A particle in a floor plan of eleven rectangles

· · · A ·
· B C D ·
E F G H I
· J K · ·

The columns are 2, 1, 1, 1 and 4 wide, and the rows, from the top, 1, 3, 4 and 1 high. Bound the lowest eigenvalue λ of the continuum −∇² in the lettered region, with ψ = 0 on its walls. How much does λ rise when one rectangle is removed?

Bounds, including those on each rise, are rounded outwards (lower ones down, upper ones up). Gaps and rises come from the printed bounds.

Enlarging the region lowers λ, so the enclosing 9×9 box gives λ ≥ π²(1/81 + 1/81) ≥ 0.2436. Rounding it into a disc of the same area 48 also lowers it (Faber–Krahn), so λ ≥ 2.4048²π/48 ≥ 0.3785. Along a wall-to-wall chord of length ℓ, the kinetic energy is at least π²/ℓ² per unit probability. Summed over the axis-parallel chords through a point, 1/ℓ² is 1/81 + 1/64 = 145/5184 in F, G and H; 1/81 + 1/16 = 97/1296 in E and I; 1/64 + 1/9 = 73/576 in B, C and D; 1/64 + 1/4 = 17/64 in J and K; 1/64 + 1 = 65/64 in A. So λ ≥ 145π²/5184 ≥ 0.2760.

The inscribed 9×4 rectangle EFGHI gives λ ≤ 97π²/1296 ≤ 0.7387. A better trial state mixes the normalized ground states of two rectangles, each extended by zero: u₁ on EFGHI (9×4, level 0.7387) and u₂ on BCDFGH (3×7, level 1.299). Where they overlap, (∫uᵢuⱼ, ∫∇uᵢ·∇uⱼ) is (0.468, 0.152) for u₁u₂. These are rounded to the safe side, and ψ = 10u₁ + 3u₂ has ∫ψ² ≥ 137.08 and ∫|∇ψ|² ≤ 94.681, so λ ≤ 0.6907.

Hersch's method gives each shared edge its own number p, and adds p∫ψ² over that edge to the energy on one side and −p∫ψ² on the other, which changes nothing in total. Each rectangle then separates into intervals with these Robin coefficients at their ends (∞ at walls), and λ is at least the lowest rectangle's level. The table gives each interval's two coefficients and its ground state, with rounded constants and coordinates measured within the rectangle, and adds up the exact levels, each rounded down.

rectangle | x ends: ground state | y ends: ground state | level ≥
A | (∞, ∞): sin(πx) | (−3.06, ∞): sinh(3.05(1−y)) | 9.869 − 9.280 = 0.589
B | (∞, −0.51): sin(1.15x) | (−0.89, ∞): sinh(0.881(3−y)) | 1.333 − 0.777 = 0.556
C | (0.51, 0.4): cos(0.918x − 0.51) | (−0.58, ∞): sinh(0.535(3−y)) | 0.842 − 0.287 = 0.555
D | (−0.4, ∞): sin(1.26(1−x)) | (−1.02, 3.06): sinh(1.02(3−y) + 0.35) | 1.598 − 1.036 = 0.562
E | (∞, −0.54): sinh(0.247x) | (∞, ∞): sin(πy/4) | −0.061 + 0.616 = 0.555
F | (0.54, −0.17): cos(0.497x − 0.83) | (1.53, 0.89): sin(0.558y + 0.35) | 0.247 + 0.311 = 0.558
G | (0.17, 0.12): cos(0.532x − 0.31) | (1.6, 0.58): sin(0.523y + 0.32) | 0.282 + 0.273 = 0.555
H | (−0.12, 0.32): cos(0.389x + 0.30) | (∞, 1.02): sin(0.645y) | 0.151 + 0.415 = 0.566
I | (−0.32, ∞): sinh(0.236(4−x)) | (∞, ∞): sin(πy/4) | −0.056 + 0.616 = 0.560
J | (∞, −0.07): sin(1.52x) | (∞, −1.53): sinh(1.33y) | 2.325 − 1.769 = 0.556
K | (0.07, ∞): sin(1.61(1−x)) | (∞, −1.6): sinh(1.43y) | 2.605 − 2.031 = 0.574

Hence λ ≥ 0.555, set by C, E and G. Subdividing tightens this. Each row below uses the optimal p on its grid for the lower bound, and Rayleigh–Ritz with piecewise biquadratic functions for the upper one. Graded parts grow as 1:3:5:… from both ends.

parts per side | numbers p | functions | lower | upper | gap/upper | time
1 | 13 | 27 | 0.560 | 0.620 | 9.7% | 7 ms
2 equal | 70 | 141 | 0.570 | 0.610 | 6.6% | 20 ms
4 equal | 316 | 633 | 0.584 | 0.605 | 3.5% | 50 ms
8 equal | 1336 | 2673 | 0.5931 | 0.6023 | 1.5% | 0.2 s
8 graded | 1336 | 2673 | 0.5972 | 0.6014 | 0.70% | 0.2 s
16 graded | 5488 | 10977 | 0.5999 | 0.6012 | 0.22% | 0.8 s

The certificate's 0.555 closes 79% of the gap between Faber–Krahn's 0.3785 and the upper bound 0.6012.

Removing a rectangle can only raise λ. The same method encloses the new level, here for seven of the rectangles, favouring the well-occupied ones, beside the (uncertified) probability that each held before. Rises are measured from [0.5999, 0.6012].

removed | probability | lower | upper | rise
B | 0.8% | 0.6566 | 0.6585 | 9.2% to 9.8%
C | 2.4% | 0.6838 | 0.6855 | 13% to 15%
F, which cuts off E | 19% | 0.8668 | 0.8677 | 44% to 45%
G | 27% | 1.009 | 1.010 | 67% to 69%
H, which cuts off I | 21% | 1.120 | 1.123 | 86% to 88%
I | 21% | 0.8158 | 0.8181 | 35% to 37%
J | 0.1% | 0.6197 | 0.6216 | 3.0% to 3.7%